The Neumann gap of a polyomino of 19 squares

· · A · · · · B ·
· C D · E F G H I
J K L M N O · P ·
· Q R S · · · · ·

With ∂ψ/∂n = 0 on the boundary of these 19 unit squares, the continuum −∇² has λ₁ = 0. Bound λ₂. Does the Payne–Weinberger bound for convex regions survive?

Bounds are rounded outwards (lower ones down, upper ones up). Widths and ratios come from the printed bounds.

Let m be the mean of ψ on a square. Over adjacent pairs, Σ(m − m′)² ≤ ∫|∇ψ|², and the variance within the squares is at most ∫|∇ψ|²/π². Adding the variances between and within them gives 1/λ₂ ≤ 1/a + 1/π², where a is the gap of the squares' graph Laplacian.

Dropping CK, FO, QR and RS leaves a tree. Join every pair of squares by its path. By Cauchy–Schwarz, 19/a is at most the largest total length of the paths through one link.

link | smaller side | sizes | each side's summed distances to it | total length
MN | BEFGHINOP | 9, 10 | 26, 20 | 9×10 + 10×26 + 9×20 = 530
EN | BEFGHIP | 7, 12 | 18, 31 | 7×12 + 12×18 + 7×31 = 517
LM | ACDJKLQR | 8, 11 | 11, 36 | 8×11 + 11×11 + 8×36 = 497
EF | BFGHIP | 6, 13 | 12, 43 | 6×13 + 13×12 + 6×43 = 492
FG | BGHIP | 5, 14 | 7, 56 | 5×14 + 14×7 + 5×56 = 448
GH | BHIP | 4, 15 | 3, 70 | 4×15 + 15×3 + 4×70 = 385
DL | ACD | 3, 16 | 2, 53 | 3×16 + 16×2 + 3×53 = 239
KL | JKQ | 3, 16 | 2, 53 | 3×16 + 16×2 + 3×53 = 239
BH | B | 1, 18 | 0, 87 | 18 + 87 = 105
HI | I | 1, 18 | 0, 87 | 18 + 87 = 105
HP | P | 1, 18 | 0, 87 | 18 + 87 = 105
AD | A | 1, 18 | 0, 70 | 18 + 70 = 88
CD | C | 1, 18 | 0, 70 | 18 + 70 = 88
JK | J | 1, 18 | 0, 70 | 18 + 70 = 88
KQ | Q | 1, 18 | 0, 70 | 18 + 70 = 88
LR | R | 1, 18 | 0, 57 | 18 + 57 = 75
NO | O | 1, 18 | 0, 55 | 18 + 55 = 73
MS | S | 1, 18 | 0, 54 | 18 + 54 = 72

So a ≥ 19/530 and λ₂ ≥ 0.0357. The full Laplacian has the diagonal (1, 1, 2, 3, 2, 3, 2, 4, 1, 1, 4, 4, 3, 3, 2, 1, 2, 3, 2). With 0.0643 taken off it, the pivots are 0.936, 0.936, 1.94, 1.35, 1.94, 2.42, 1.52, 2.21, 0.483, 0.936, 2.15, 2.31, 2.50, 1.86, 0.431, −0.192, 1.26, 1.04, 0.0032. Only P's is negative, so a > 0.0643 and λ₂ ≥ 0.0638. From above, try a bilinear ψ with these corner values:

  ·   · −15 −15   ·   ·   ·  23  22   ·
  · −15 −15 −15   4   6  13  20  23  24
−15 −15 −14 −11  −1   5  10  20  23  24
−15 −15 −13 −10  −5   4   6  23  22   ·
  · −14 −13 −10  −9   ·   ·   ·   ·   ·

Summed from A to S, ∫|∇ψ|² = (0 + 28 + 4 + 60 + 166 + 244 + 456 + 54 + 6 + 0 + 16 + 60 + 376 + 384 + 120 + 28 + 16 + 54 + 94)/6 = 361, ∫ψ² = (8100 + 17434 + 7834 + 6834 + 520 + 2722 + 9156 + 16668 + 19884 + 8100 + 7318 + 5214 + 1822 + 210 + 1464 + 17434 + 6814 + 4788 + 2644)/36 = 12080/3 and ∫ψ = −3/2. Without its mean, ψ gives λ₂ ≤ 0.0897. On triangles of diameter h, Crouzeix–Raviart elements with Liu's correction, and conforming linear ones, give these lower and upper bounds:

h | edges | lower | upper | width/upper | time
1 | 130 | 0.0710 | 0.0909 | 22% | 10 ms
1/2 | 488 | 0.0760 | 0.0841 | 9.6% | 20 ms
1/4 | 1888 | 0.0783 | 0.0815 | 3.9% | 40 ms
1/8 | 7424 | 0.0792 | 0.0805 | 1.6% | 0.3 s (also bounding λ₃ to λ₆)

The farthest corners are 9 apart across and 2 in height. For a convex region, Payne and Weinberger would give λ₂ ≥ π²/85 = 0.116. Here that is false: it is 1.44 times the upper bound 0.0805, and the bilinear trial state already refutes it.